A rational local energy for a hindered plane rotor

(a) A plane rotor has H = −d²/dθ² + V with V = 2 cos 2θ, on 2π-periodic functions and in units of its rotational constant. E₀ is its lowest energy among states odd in θ. Bound E₀ by Barta's inequality, with a polynomial factor in the positive function, and by a trial state.
(b) As in (a), with V = 9 cos 2θ.

Bounds are rounded outwards (lower ones down, upper ones up). Gaps and percentages come from the rounded numbers as printed.

(a) Writing ψ = f(θ) sin θ turns H into −∇² + V on f, where ∇²f = f″ + 2f′ cot θ, with weight sin²θ, and V gains the constant 1. With c = cos θ ∈ [−1, 1] and the constant 1 included, V = 4c² − 1.

If f > 0 and U = Hf/f, the energy of any gf is ∫f²(g′² + Ug²) with the same weight, so E₀ ≥ inf U.

Take f = 1 − 7c²/20. Then
  f′ = (7c/10) sin θ
  ∇²f = 14c²/5 − 7/10
  U = (−7c⁴/5 + 31c²/20 − 3/10)/(1 − 7c²/20)
  (20 − 7c²)(U + 3/10) = 289c²/10 − 28c⁴ = c²(289/10 − 28c²) ≥ 0
so E₀ ≥ −3/10 = −0.3.

Upper bound, from that function. Averaging over the normalized measure, ⟨cⁿ⁺²⟩/⟨cⁿ⟩ = (n + 1)/(n + 4) and odd moments vanish, so ⟨c²⟩ = 1/4, ⟨c⁴⟩ = 1/8 and ⟨c⁶⟩ = 5/64. Then
  norm = ⟨49c⁴/400 − 7c²/10 + 1⟩ = 49/3200 − 7/40 + 1 = 2689/3200
  kinetic = ⟨−49c⁴/100 + 49c²/100⟩ = −49/800 + 49/400 = 49/800
  potential = ⟨49c⁶/100 − 1169c⁴/400 + 47c²/10 − 1⟩ = 49/1280 − 1169/3200 + 47/40 − 1 = −973/6400
and E₀ ≤ (49/800 − 973/6400)/(2689/3200) = −581/5378 < −0.108.

So −0.300 ≤ E₀ ≤ −0.108, a gap of 10% of the height above the bottom of the well (1.89). Numerically (uncertified) E₀ ≈ −0.1102. On the same scale the lower bound misses it by 10%, and the upper by 0.12%.

(b) With c = cos θ ∈ [−1, 1] and the constant 1 included, V = 18c² − 8.

Take f = 1 − 2c²/3. Then
  f′ = (4c/3) sin θ
  ∇²f = 16c²/3 − 4/3
  U = (−12c⁴ + 18c² − 20/3)/(1 − 2c²/3)
  (3 − 2c²)(U + 20/3) = 122c²/3 − 36c⁴ = c²(122/3 − 36c²) ≥ 0
so E₀ ≥ −20/3 > −6.6667.

Take f = 1 − 71c²/50 + 18c⁴/25. It is positive, as 18c⁴/25 − 71c²/50 + 1 = (18/25)(c² − 71/72)² + 2159/7200. Then
  f′ = (71c/25 − 72c³/25) sin θ
  ∇²f = −432c⁴/25 + 20c² − 71/25
  U = (324c⁶/25 − 351c⁴/25 + 234c²/25 − 129/25)/(1 − 71c²/50 + 18c⁴/25)
  (36c⁴ − 71c² + 50)(U + 26/5) = 648c⁶ − 2574c⁴/5 + 494c²/5 + 2 = (c² − 2/5)²(648c² + 8/5) + 2(c² − 9/10)² + 31/250 ≥ 0
so E₀ ≥ −26/5 = −5.2.

Upper bound. The mean energy of any trial state is at least E₀. Take f = 1 − c², so that f′ = 2c sin θ. Averaging over the normalized measure, ⟨cⁿ⁺²⟩/⟨cⁿ⟩ = (n + 1)/(n + 4) and odd moments vanish, so ⟨c²⟩ = 1/4, ⟨c⁴⟩ = 1/8 and ⟨c⁶⟩ = 5/64. Then
  norm = ⟨c⁴ − 2c² + 1⟩ = 1/8 − 1/2 + 1 = 5/8
  kinetic = ⟨−4c⁴ + 4c²⟩ = −1/2 + 1 = 1/2
  potential = ⟨18c⁶ − 44c⁴ + 34c² − 8⟩ = 45/32 − 11/2 + 17/2 − 8 = −115/32
and E₀ ≤ (1/2 − 115/32)/(5/8) = −99/20 = −4.95.

A more flexible state does better. Take f = 1 − 7c²/5 + 3c⁴/5, so that f′ = (14c/5 − 12c³/5) sin θ. With ⟨c⁸⟩ = 7/128 and ⟨c¹⁰⟩ = 21/512 as well,
  norm = ⟨9c⁸/25 − 42c⁶/25 + 79c⁴/25 − 14c²/5 + 1⟩ = 63/3200 − 21/160 + 79/200 − 7/10 + 1 = 1867/3200
  kinetic = ⟨−144c⁸/25 + 96c⁶/5 − 532c⁴/25 + 196c²/25⟩ = −63/200 + 3/2 − 133/50 + 49/25 = 97/200
  potential = ⟨162c¹⁰/25 − 828c⁸/25 + 1758c⁶/25 − 1892c⁴/25 + 202c²/5 − 8⟩ = 1701/6400 − 1449/800 + 879/160 − 473/50 + 101/10 − 8 = −4367/1280
and E₀ ≤ (97/200 − 4367/1280)/(1867/3200) = −18731/3734 < −5.0163.

So −5.2000 ≤ E₀ ≤ −5.0163, a gap of 4.6% of the height above the bottom of the well (3.98). Numerically (uncertified) E₀ ≈ −5.01852. On the same scale the lower bounds −6.6667 and −5.2000 miss it by 41% and 4.6%, and the upper bounds −4.9500 and −5.0163 by 1.7% and 0.056%.